Gap of an XYZ ferromagnet at its factorizing field on the honeycomb lattice

Spins ½ sit on the honeycomb lattice (each site has 3 neighbours). H sums a term h over the bonds: P + (1/2)Q, where P projects on 3|↑↑⟩ − 5|↓↓⟩ and Q on the singlet. Bound the least nonzero level Δ in the limit of large tori.

All bounds are rounded outwards (lower ones down, upper ones up). The percentage width comes from the printed bounds.

In Pauli matrices, h = 3/8 − (47/136)XX′ + (13/136)YY′ + (1/8)ZZ′ − (2/17)(Z + Z′). The two uniform products of |↑⟩ ± (√15/5)|↓⟩ have zero energy, and overlap by 1/4 per site.

Upper bounds. Call one ground state's spin 0 and the orthogonal spin 1. Then h gives 01 the energy 47/68 and 11 the energy 2/17, with amplitude 13/68 for 01 ↔ 10 and −√15/17 for 01 ↔ 11. Waves of a few flips become orthogonal to both ground states on large tori. One flip spread evenly over all sites costs 3 × 15/17 = 45/17. The normalized uniform waves of one flip and two on bonds have the matrix [[45/17,−3√10/17], [−3√10/17,49/17]], whose lowest level gives Δ ≤ 2.20. The best one-flip Bloch wave found gives Δ ≤ 1.51. Allowing up to 5 moves away from one flip gains nothing in the first 3 digits.

Lower bounds come from H² ≥ γH. In H², products of disjoint bonds are ≥ 0, and adjacent ones obey {h,h′} ≥ −c(h + h′), with c set by the worse parity sector of three spins:
on ↓↑↑, ↑↓↑, ↑↑↓, ↓↓↓: h + h′ = [[35,−17,0,−30], [−17,34,−17,0], [0,−17,35,−30], [−30,0,−30,100]]/68, {h,h′} = [[612,−595,1189,−2010], [−595,578,−595,1020], [1189,−595,612,−2010], [−2010,1020,−2010,5000]]/4624, c = 0.2424 ≤ 0.243
Also (1/2)h ≤ h² ≤ h. So each bond is left with γ = 1/2 − 4 × 0.243 ≈ −0.47, which proves nothing.

Knabe's argument squares the star of bonds at each site, which counts each adjacent pair once and each h² twice. The star of 3 has gap ≥ 0.554 (a root of 578x³ − 2890x² + 4207x − 1542). Then each bond is left with γ = 0.554 + 0.554 − 1, and Δ ≥ 0.108.
The hexagons of bonds have gap ≥ 0.853. Square each instead, correct the count of h², and pay c for the adjacent pairs left over. Then each bond is left with γ = 2 × 0.853 − 1, and Δ ≥ 0.706.

A semidefinite program instead splits H² − γH, sharing out its nearby products and each P and Q among clusters so that every cluster's operator is ≥ 0:
clusters added | shapes so far | unknown weights | Δ ≥ | seconds
three connected sites | 1 | 2 | fails (≈ −0.21) | 0.01
a site with its neighbours and all their mutual bonds | 2 | 5 | 0.416 | 0.02
loops of 6 sites | 3 | 10 | 1.05 | 0.04
all connected sets of 4 | 5 | 22 | 1.05 | 0.07
all connected sets of 5 | 9 | 66 | 1.07 | 0.1
Without the products of disjoint bonds, the last row would give 0.420.

So 1.07 ≤ Δ ≤ 1.51, a width of 29% of the upper bound.